A wire network of eight cells at flux 1/10 per square

· 1 2 3
4 5 6 7
4 8 · ·

Equal digits mark the unit squares of one cell, and thin wires follow the cells' outlines. With f = 1/10 flux quanta per square, bound the lowest eigenvalue λ of (−i d/ds − a)², where a is the vector potential along a wire and junctions are Kirchhoff. In a superconductor, λ sets the Little–Parks shift of Tc.

Bounds are rounded outwards (lower ones down, upper ones up). Percentages come from the printed bounds.

From the picture's lower left corner, the junctions are at A(2, 3), B(3, 3), C(1, 2), D(2, 2), E(3, 2), F(4, 2), G(1, 1), H(2, 1), I(3, 1), J(1, 0). A ring of length P whose flux is δ from an integer costs at least (2πδ/P)². Share out each wire's kinetic energy among rings:

cells enclosed | wires | P | flux | level | share | share×level ≥
2 | AB AD BE DE | 4 | 1/10 | π²/400 | 1/4 | 0.0061
7 | EF EI FI | 4 | 1/10 | π²/400 | 1/4 | 0.0061
3, 7 | BE BF EI FI | 6 | 1/5 | π²/225 | 1/4 | 0.0109
4, 5 | CD CJ DH GH GJ | 8 | 3/10 | 9π²/1600 | 1/2 | 0.0277
1, 4, 5, 8 | AC AD CJ DH HJ | 10 | 1/2 | π²/100 | 1/4 | 0.0246
4, 5, 6, 8 | CD CJ DE EI HI HJ | 10 | 1/2 | π²/100 | 1/4 | 0.0246
1, 2, 3, 5, 8 | AB AC BF CG DE DH EF GJ HJ | 12 | 1/2 | π²/144 | 1/4 | 0.0171
1, 2, 5, 6, 7 | AB AC BE CG EF FI GH HI | 10 | 1/2 | π²/100 | 1/4 | 0.0246
1, 3, 5, 6, 7 | AC AD BE BF CG DE FI GH HI | 12 | 1/2 | π²/144 | 1/4 | 0.0171
2, 3, 5, 6, 8 | AB AD BF CD CG EF EI GJ HI HJ | 12 | 1/2 | π²/144 | 1/4 | 0.0171

No wire's shares may exceed 1 in all, and each wire collects share×level from every ring through it. The phase θ is for later.

wire | cells beside it | ℓ | θ = 2πf∫x dy | share used | cost per probability
AB | 2 | 1 | 0 | 1 | 0.0061 + 0.0171 + 0.0246 + 0.0171 = 0.0649
AC | 1 | 2 | −π/5 | 1 | 0.0246 + 0.0171 + 0.0246 + 0.0171 = 0.0834
AD | 1, 2 | 1 | −2π/5 | 1 | 0.0061 + 0.0246 + 0.0171 + 0.0171 = 0.0649
BE | 2, 3 | 1 | −3π/5 | 1 | 0.0061 + 0.0109 + 0.0246 + 0.0171 = 0.0587
BF | 3 | 2 | −4π/5 | 1 | 0.0109 + 0.0171 + 0.0171 + 0.0171 = 0.0622
CD | 1, 5 | 1 | 0 | 1 | 0.0277 + 0.0246 + 0.0171 = 0.0694
CG | 4, 5 | 1 | −π/5 | 1 | 0.0171 + 0.0246 + 0.0171 + 0.0171 = 0.0759
CJ | 4 | 4 | 0 | 1 | 0.0277 + 0.0246 + 0.0246 = 0.0769
DE | 2, 6 | 1 | 0 | 1 | 0.0061 + 0.0246 + 0.0171 + 0.0171 = 0.0649
DH | 5, 6 | 1 | −2π/5 | 1 | 0.0277 + 0.0246 + 0.0171 = 0.0694
EF | 3, 7 | 1 | 0 | 1 | 0.0061 + 0.0171 + 0.0246 + 0.0171 = 0.0649
EI | 6, 7 | 1 | −3π/5 | 1 | 0.0061 + 0.0109 + 0.0246 + 0.0171 = 0.0587
FI | 7 | 2 | −4π/5 | 1 | 0.0061 + 0.0109 + 0.0246 + 0.0171 = 0.0587
GH | 5, 8 | 1 | 0 | 1 | 0.0277 + 0.0246 + 0.0171 = 0.0694
GJ | 4, 8 | 1 | −π/5 | 1 | 0.0277 + 0.0171 + 0.0171 = 0.0619
HI | 6 | 1 | 0 | 1 | 0.0246 + 0.0246 + 0.0171 + 0.0171 = 0.0834
HJ | 8 | 2 | −2π/5 | 1 | 0.0246 + 0.0246 + 0.0171 + 0.0171 = 0.0834

The cheapest wire bounds the whole, so λ ≥ 0.0587, set by BE, EI and FI. From above, London's trial state has constant modulus. If its phase winds (0, 0, 0, 0, 0, 0, 0, 0) times around the cells, its loop currents 2πj obey Kirchhoff's equations, with lengths as resistances and winding − flux as the source:

4j₁ − j₂ − j₅ = −1/10
−j₁ + 4j₂ − j₃ − j₆ = −1/10
−j₂ + 4j₃ − j₇ = −1/10
6j₄ − j₅ − j₈ = −1/5
−j₁ − j₄ + 4j₅ − j₆ − j₈ = −1/10
−j₂ − j₅ + 4j₆ − j₇ = −1/10
−j₃ − j₆ + 4j₇ = −1/10
−j₄ − j₅ + 4j₈ = −1/10

Thus j ≈ (−0.06770, −0.07752, −0.05953, −0.05941, −0.09328, −0.08285, −0.06059, −0.06317), and Σj×(right side) ≈ 0.06235. Times 4π², over the total length 24, this gives λ ≤ 0.1026. The windings (0, 0, 0, 1, 0, 0, 0, 0) give the next-lowest value, 0.2203.

Solving on each wire gives an exact count. The levels below k² number Σ⌊kℓ/π⌋ plus the negative pivots of the Hermitian matrix with diagonal Σ cot kℓ and off-diagonals −Σexp(iθ)/sin kℓ.

Here every kℓ is below π, so only the pivots count.

k | pivots, A to J | count
0.3161 | 7.48, 6.10, 7.33, 8.38, 8.65, 3.35, 7.21, 6.68, 1.32, 0.0030 | 0
0.3162 | 7.48, 6.09, 7.32, 8.37, 8.65, 3.34, 7.20, 6.68, 1.32, −0.0023 | 1

The count gives 0.099919 ≤ λ ≤ 0.099983. The rings reach 59% of that upper bound, and London's exceeds it by 2.6%.

The three methods at this and other fields:

flux f | rings' bound, best shares | λ | London's bound | windings
1/12 | 0.0450 | 0.0700 to 0.0701 | 0.0713 | (0, 0, 0, 0, 0, 0, 0, 0)
1/10 | 0.0631 | 0.099919 to 0.099983 | 0.103 | (0, 0, 0, 0, 0, 0, 0, 0)
1/6 | 0.127 | 0.223 to 0.224 | 0.273 | (0, 0, 0, 1, 0, 0, 0, 0)
1/4 | 0.145 | 0.270 to 0.271 | 0.403 | (0, 0, 0, 1, 0, 1, 0, 0)
1/3 | 0.105 | 0.266 to 0.267 | 0.512 | (0, 0, 0, 1, 0, 1, 0, 0)
5/12 | 0.0685 | 0.243 to 0.244 | 0.484 | (0, 1, 0, 1, 1, 0, 1, 0)
1/2 | 0.154 | 0.232 to 0.233 | 0.471 | (0, 1, 0, 1, 1, 0, 1, 0)